Masses 1, 1, 4 and 5 with charges 1, 1, 3 and 3 in a 2D trap, at coupling 0.2

In the 2D continuum (ħ = 1), with no exchange symmetry imposed,
H = p₁²/2 + p₂²/2 + p₃²/8 + p₄²/10 + r₁²/2 + r₂²/2 + 3r₃²/2 + 3r₄²/2 + 0.2/r₁₂ + 0.6/r₁₃ + 0.6/r₁₄ + 0.6/r₂₃ + 0.6/r₂₄ + 1.8/r₃₄.
Bound the lowest energy E.

Final and intermediate bounds are rounded outwards (lower ones down, upper ones up), with their coefficients rounded in the safe direction. Gaps come from the printed bounds.

1. No repulsion. Dropping the positive repulsion leaves independent oscillators, so E ≥ (1 + 1 + √3/2 + √15/5) ≥ 3.640.

2. Tangents. By convexity in r², g/r ≥ 3g/(2d) − gr²/(2d³):
d = 1.7: 0.2/r₁₂ ≥ 0.1764 − 0.041r₁₂²/2
d = 1.4: 0.6/r₁₃ ≥ 0.6428 − 0.219r₁₃²/2
d = 1.4: 0.6/r₁₄ ≥ 0.6428 − 0.219r₁₄²/2
d = 1.4: 0.6/r₂₃ ≥ 0.6428 − 0.219r₂₃²/2
d = 1.4: 0.6/r₂₄ ≥ 0.6428 − 0.219r₂₄²/2
d = 1.2: 1.8/r₃₄ ≥ 2.25 − 1.042r₃₄²/2
The potential is then at least 4.9976 + Σ Kᵢⱼrᵢ·rⱼ/2, with K = [0.521, 0.041, 0.219, 0.219; 0.041, 0.521, 0.219, 0.219; 0.219, 0.219, 1.52, 1.042; 0.219, 0.219, 1.042, 1.52].

3. A sum of squares. For symmetric B and the mass matrix M, Σ ‖(∇ⱼ + (Br)ⱼ)ψ‖²/(2mⱼ) ≥ 0 says that the kinetic energy plus r·BM⁻¹Br/2 is at least Σ Bᵢᵢ/mᵢ. B = [0.71, 0.02, 0.15, 0.15; 0.02, 0.71, 0.15, 0.15; 0.15, 0.15, 2.27, 0.93; 0.15, 0.15, 0.93, 2.5] leaves
K − BM⁻¹B = [0.006375, 0.002475, −0.003525, −0.000375; 0.002475, 0.006375, −0.003525, −0.000375; −0.003525, −0.003525, 0.013795, 0.004225; −0.000375, −0.000375, 0.004225, 0.008775],
which is diagonally dominant, hence nonnegative. Dropping it, E ≥ 4.9976 + (0.71 + 0.71 + 2.27/4 + 2.5/5) ≥ 7.485.

4. A Gaussian trial state. In exp(−r·Cr/20), ⟨pᵢ²⟩ = Cᵢᵢ/10, and each Cartesian component has the covariance 5C⁻¹. A component of rᵢⱼ has the variance σ² = 5(C⁻¹ᵢᵢ + C⁻¹ⱼⱼ − 2C⁻¹ᵢⱼ), and ⟨1/rᵢⱼ⟩ = √(π/2)/σ. Take C = [6, 0, 2, 2; 0, 6, 2, 2; 2, 2, 20, 11; 2, 2, 11, 22], whose leading minors are 6, 36, 672, 10524, with C⁻¹ = [1834, 80, −132, −108; 80, 1834, −132, −108; −132, −132, 744, −348; −108, −108, −348, 672]/10524.
Kinetic energy: 0.05(6 + 6 + 20/4 + 22/5) = 1.07
Trap: 5(1834 + 1834 + 3·744 + 3·672)/10524 ≤ 3.7610
Repulsion: √(1052.4π)·(0.2/√3508 + 0.6/√2842 + 0.6/√2722 + 0.6/√2842 + 0.6/√2722 + 1.8/√2112) ≤ 5.0631
So E ≤ 1.07 + 3.7610 + 5.0631 ≤ 9.895.

Result: 7.485 ≤ E ≤ 9.895. The gap is 38.5% of the trial energy's rise above step 1, 6.255.

Second case. With no exchange symmetry imposed,
H = p₁²/2 + p₂²/2 + p₃²/8 + p₄²/10 + r₁²/2 + r₂²/2 + 3r₃²/2 + 3r₄²/2 + 0.5/r₁₂ + 1.5/r₁₃ + 1.5/r₁₄ + 1.5/r₂₃ + 1.5/r₂₄ + 4.5/r₃₄.

1. No repulsion. Dropping the positive repulsion leaves independent oscillators, so E ≥ (1 + 1 + √3/2 + √15/5) ≥ 3.64.

2. Tangents. By convexity in r², g/r ≥ 3g/(2d) − gr²/(2d³):
d = 2: 0.5/r₁₂ ≥ 0.375 − 0.063r₁₂²/2
d = 1.7: 1.5/r₁₃ ≥ 1.323 − 0.306r₁₃²/2
d = 1.7: 1.5/r₁₄ ≥ 1.323 − 0.306r₁₄²/2
d = 1.7: 1.5/r₂₃ ≥ 1.323 − 0.306r₂₃²/2
d = 1.7: 1.5/r₂₄ ≥ 1.323 − 0.306r₂₄²/2
d = 1.6: 4.5/r₃₄ ≥ 4.218 − 1.099r₃₄²/2
The potential is then at least 9.885 + Σ Kᵢⱼrᵢ·rⱼ/2, with K = [0.325, 0.063, 0.306, 0.306; 0.063, 0.325, 0.306, 0.306; 0.306, 0.306, 1.289, 1.099; 0.306, 0.306, 1.099, 1.289].

3. A sum of squares. B = [0.53, 0.03, 0.24, 0.24; 0.03, 0.53, 0.24, 0.24; 0.24, 0.24, 1.92, 1.1; 0.24, 0.24, 1.1, 2.07] leaves
K − BM⁻¹B = [0.01728, 0.00528, 0.0036, 0.00624; 0.00528, 0.01728, 0.0036, 0.00624; 0.0036, 0.0036, 0.0102, 0.0004; 0.00624, 0.00624, 0.0004, 0.01432],
which is diagonally dominant, hence nonnegative. Dropping it, E ≥ 9.885 + (0.53 + 0.53 + 1.92/4 + 2.07/5) ≥ 11.83.

4. A Gaussian trial state. Take C = [5, 1, 3, 3; 1, 5, 3, 3; 3, 3, 17, 12; 3, 3, 12, 18], whose leading minors are 5, 24, 336, 3096, with C⁻¹ = [711, −63, −72, −60; −63, 711, −72, −60; −72, −72, 360, −216; −60, −60, −216, 336]/3096.
Kinetic energy: 0.05(5 + 5 + 17/4 + 18/5) ≤ 0.893
Trap: 5(711 + 711 + 3·360 + 3·336)/3096 ≤ 5.669
Repulsion: √(309.6π)·(0.5/√1548 + 1.5/√1215 + 1.5/√1167 + 1.5/√1215 + 1.5/√1167 + 4.5/√1128) ≤ 9.998
So E ≤ 0.893 + 5.669 + 9.998 = 16.56.

Result: 11.83 ≤ E ≤ 16.56. The gap is 36.6% of the trial energy's rise above step 1, 12.92.

Third case. With no exchange symmetry imposed,
H = p₁²/2 + p₂²/2 + p₃²/8 + p₄²/10 + r₁²/2 + r₂²/2 + 3r₃²/2 + 3r₄²/2 + 1/r₁₂ + 3/r₁₃ + 3/r₁₄ + 3/r₂₃ + 3/r₂₄ + 9/r₃₄.

1. No repulsion. As in the last case.

2. Tangents. By convexity in r², g/r ≥ 3g/(2d) − gr²/(2d³):
d = 2.3: 1/r₁₂ ≥ 0.652 − 0.083r₁₂²/2
d = 2.1: 3/r₁₃ ≥ 2.142 − 0.324r₁₃²/2
d = 2.1: 3/r₁₄ ≥ 2.142 − 0.324r₁₄²/2
d = 2.1: 3/r₂₃ ≥ 2.142 − 0.324r₂₃²/2
d = 2.1: 3/r₂₄ ≥ 2.142 − 0.324r₂₄²/2
d = 2: 9/r₃₄ ≥ 6.75 − 1.125r₃₄²/2
The potential is then at least 15.97 + Σ Kᵢⱼrᵢ·rⱼ/2, with K = [0.269, 0.083, 0.324, 0.324; 0.083, 0.269, 0.324, 0.324; 0.324, 0.324, 1.227, 1.125; 0.324, 0.324, 1.125, 1.227].

3. A sum of squares. B = [0.47, 0.05, 0.27, 0.27; 0.05, 0.47, 0.27, 0.27; 0.27, 0.27, 1.78, 1.19; 0.27, 0.27, 1.19, 1.9] leaves
K − BM⁻¹B = [0.012795, 0.003195, −0.00081, 0.000675; 0.003195, 0.012795, −0.00081, 0.000675; −0.00081, −0.00081, 0.00588, −0.00255; 0.000675, 0.000675, −0.00255, 0.005175],
which is diagonally dominant, hence nonnegative. Dropping it, E ≥ 15.97 + (0.47 + 0.47 + 1.78/4 + 1.9/5) ≥ 17.73.

4. A Gaussian trial state. Take C = [6, 0, 2, 3; 0, 4, 3, 3; 2, 3, 18, 13; 3, 3, 13, 18], whose leading minors are 6, 24, 362, 2877, with C⁻¹ = [530, 75, 3, −103; 75, 852, −81, −96; 3, −81, 342, −234; −103, −96, −234, 362]/2877.
Kinetic energy: 0.05(6 + 4 + 18/4 + 18/5) = 0.905
Trap: 5(530 + 852 + 3·342 + 3·362)/2877 ≤ 6.073
Repulsion: √(287.7π)·(1/√1232 + 3/√866 + 3/√1098 + 3/√1356 + 3/√1406 + 9/√1172) ≤ 19.402
So E ≤ 0.905 + 6.073 + 19.402 = 26.38.

Result: 17.73 ≤ E ≤ 26.38. The gap is 38.0% of the trial energy's rise above step 1, 22.74.